Two electrons on a 3-sphere, between two solvable couplings

Two electrons on the surface of a 3-sphere in ℝ⁴ have H = −½(∇₁² + ∇₂²) + V, with V = 5/r along the chord r, for unit radius. For a radius of 5 bohr the energy is E/25 hartree. E is the lowest level of symmetry ³Pᵉ, whose states are functions of r times x₁y₂ − x₂y₁.

Bounds are rounded outwards (lower ones down, upper ones up), and λ's fraction of the way between the solvable couplings is rounded down. Relative errors come from the printed numbers.

Write the state as f(r) times the free state with orbital momenta 1 and 1. On f, H = 3 + K + V, and means ⟨…⟩ have the weight r⁴(4 − r²)^(3/2) on [0, 2]. Here Krᵏ = ¼k(k + 8) rᵏ − k(k + 3) rᵏ⁻². With V = λ/r and ε = E − 3, f = Σcₖrᵏ needs k(k + 3)cₖ = λcₖ₋₁ + [¼(k − 2)(k + 6) − ε]cₖ₋₂, with c₀ = 1.

To end at degree 1 the series needs ε = 9/4, and then c₁ = (1/4)λ and c₂ = −9/40 + (1/40)λ². The largest zero of c₂, λ² = 9, λ ≈ 3.00000, gives the nodeless ground state f ≈ 1 + 0.7500r.

To end at degree 2 the series needs ε = 5, and then c₁ = (1/4)λ, c₂ = −1/2 + (1/40)λ² and c₃ = −(19/288)λ + (1/720)λ³. The largest zero of c₃, λ² = 95/2, λ ≈ 6.89202, gives likewise f ≈ 1 + 1.723r + 0.6875r².

ε(λ) is concave, being a minimum of linear functions, and λ = 5 lies at least 0.51387 of the way from 3.00000 to 6.89202, so ε ≥ 9/4 + 0.51387 × 11/4 ≥ 3.663. The two exact states, used as trial states, give the tangents 9/4 + 2 × 0.72765 ≤ 3.706 and 5 − 1.89202 × 0.68867 ≤ 3.698, whose slopes are their means of 1/r.

At λ = 5 itself, take ε = 3.39, the best from a scan, and stop at degree 2, working with exact coefficients and rounding only for display:
f ≈ 1 + 1.25r + 0.286r²
(K + V − 3.39)f ≈ 0.005000r + 0.4605r².
Both are positive, so Barta gives ε ≥ 3.39.
With 6.25 and degree 1:
f ≈ 1 + 1.25r
(K + V − 6.25)f ≈ −5.000r.
Their signs differ everywhere, so the mean energy is lower and ε ≤ 6.25.

⟨Krᵏ⟩ = 0 and ⟨r⟩ = μ = (4096/945)/π ≈ 1.379680 give ⟨r²⟩ = 2, ⟨r³⟩ = (24/11)μ and ⟨r⁴⟩ = 14/3. So Barta's unrounded f has ⟨f²⟩ ≈ 11.252, mean 3.39 + 0.292546 and variance 0.00359. The series ends at degree 3 with one change of sign at λ ≈ 3.748, where the second level is therefore at least 33/4, and it rises with λ, so Temple subtracts 0.00359/(33/4 − 3.682546).

Against the estimate ε ≈ 3.68191227 from 14 powers:
method | ε | relative error
chord | ≥ 3.663 | 0.51%
series of degree 2 | ≥ 3.39 | 7.9%
Temple | ≥ 3.68176 | 0.0041%
better tangent | ≤ 3.698 | 0.44%
series of degree 1 | ≤ 6.25 | 70%
mean of Barta's f | ≤ 3.68255 | 0.017%
Hence 6.68176 ≤ E ≤ 6.68255.